Ground-state energy of a 3:2 mixture of point ions with Z = 1 and 8 in 3 dimensions

Classical point ions of the species P and Q, with charges Z = 1 and 8, fill space in the proportions 3:2. The pair energy is Z_i Z_j/r. A rigid background of charge density −1 neutralizes them, so a formula unit takes the volume 19. Bound E₀, the infimum of the energy per formula unit P₃Q₂ over all periodic arrangements, with any cell.

Bounds are rounded outwards (lower ones down, upper ones up). Gaps and other differences come from the printed bounds.

Spread each charge over a ball of radius a. That can only lower the repulsions, and the smeared system's field energy is nonnegative. Undoing the self-energy and the change in the background's attraction leaves −3Z²/(5a) − 2πZa²/5 per particle (Onsager, Lieb and Narnhofer). With one radius for all, the best volume is ΣZ²/ΣZ = 131/19, so a = 1.181 and E₀ ≥ −99.86 (bounds use the unrounded a). It's better to let each cover just the background that it neutralizes, which gives −0.9Z²/a:
species | a | bound per particle | number
P | 0.62035 | −1.45080 | 3
Q | 1.2407 | −46.42537 | 2
The sum is E₀ ≥ −97.204.

Neutral crystals can coexist as thick slabs, and their energies add. The table gives Ewald energies per particle. It has the pure crystals and the best compounds tried (overall or for this composition), whose free parameters are tuned within a range.
formula | structure type | if unmixed | change | value, at most
P | bcc | – | – | −1.44423
Q | bcc | – | – | −46.21538
PQ | rock salt | −23.82981 | −0.054 | −23.88391
PQ | NiAs (c/a = 1.63) | −23.82981 | −0.052 | −23.88212
P₂Q | AlB₂ (c/a = 0.98) | −16.36795 | −0.040 | −16.40793
P₆Q | CaB₆ | −7.84011 | −0.0090 | −7.84908
P₁₃Q | NaZn₁₃ | −4.64217 | −0.0039 | −4.64603
The lowest combination with the right composition is PQ + P₂Q, with E ≤ −96.9916. Here PQ is Fm-3m with a = 3.302, P at (0, 0, 0), Q at (1/2, 1/2, 1/2). Here P₂Q is P6/mmm with a = 2.272 and c/a = 0.984, Q at (0, 0, 0), P at (1/3, 2/3, 1/2). This state is 0.2124 above the better smearing bound. Overlaps account (from unrounded values) for 10.4% (P–Q) and 11.9% (Q–Q), and field energy for the rest.

More generally, replace each pair energy by a smooth h_ij(r) that is no larger. If the matrix of Fourier transforms ĥ_ij(k) is positive semidefinite, the sum of h over all pairs and self-pairs is a sum of squares over k, so keeping k = 0 alone gives E₀ ≥ [Σ n_i n_j ∫(h_ij − v_ij)/19 − Σ n_i h_ii(0)]/2, where n = 3, 2 and v_ij is the true pair energy. A semidefinite program takes h_ij as a Gaussian-smoothed pair energy plus a polynomial in r² times a Gaussian, and interval arithmetic verifies it. Its dual is the relaxed optimum, a set of neighbour shells (uncertified, and counted only above 0.02 neighbours) that no crystal need have. The uniform balls aren't among these functions, which is why a low degree can do worse. The table has the nearest shell of each kind of pair. Gaps are relative to the size of the upper bound.
method | P around P | Q around P | Q around Q | lower bound | gap | seconds (per Gaussian width)
one radius | – | – | – | −99.86 | 3.0% | –
own radii | – | – | – | −97.204 | 0.22% | –
degree 3 | 8.28 at 1.22 | 5.1 at 1.79 | 15.2 at 2.40 | −97.565 | 0.59% | 0.2
degree 7 | 1.94 at 1.14 | 6.23 at 1.73 | 10.7 at 2.32 | −97.129 | 0.14% | 0.3
degree 15 | 1.46 at 1.12 | 6.16 at 1.72 | 10.5 at 2.32 | −97.0907 | 0.10% | 0.5
degree 25 | 1.49 at 1.12 | 6.15 at 1.72 | 10.4 at 2.31 | −97.0900 | 0.10% | 1.0
So −97.0900 ≤ E₀ ≤ −96.9916. For comparison, PQ has 12 P around P at 2.33, 6 Q around P at 1.65 and 12 Q around Q at 2.33; P₂Q has 3 P around P at 1.31, 6 Q around P at 1.72 and 2 Q around Q at 2.24.

Do the species mix? For one species with Z = 1 at density 1, the same method proves an energy ε of at least −1.448107 per particle. By scaling, a fully separated state, whatever its crystals, has E ≥ Σ n Z^(5/3) ε ≥ −97.0232, and the pure crystals above give E ≤ −96.7634. No trial state here is below −97.0232, so the bounds only show that mixing saves at most 0.3266 per formula unit.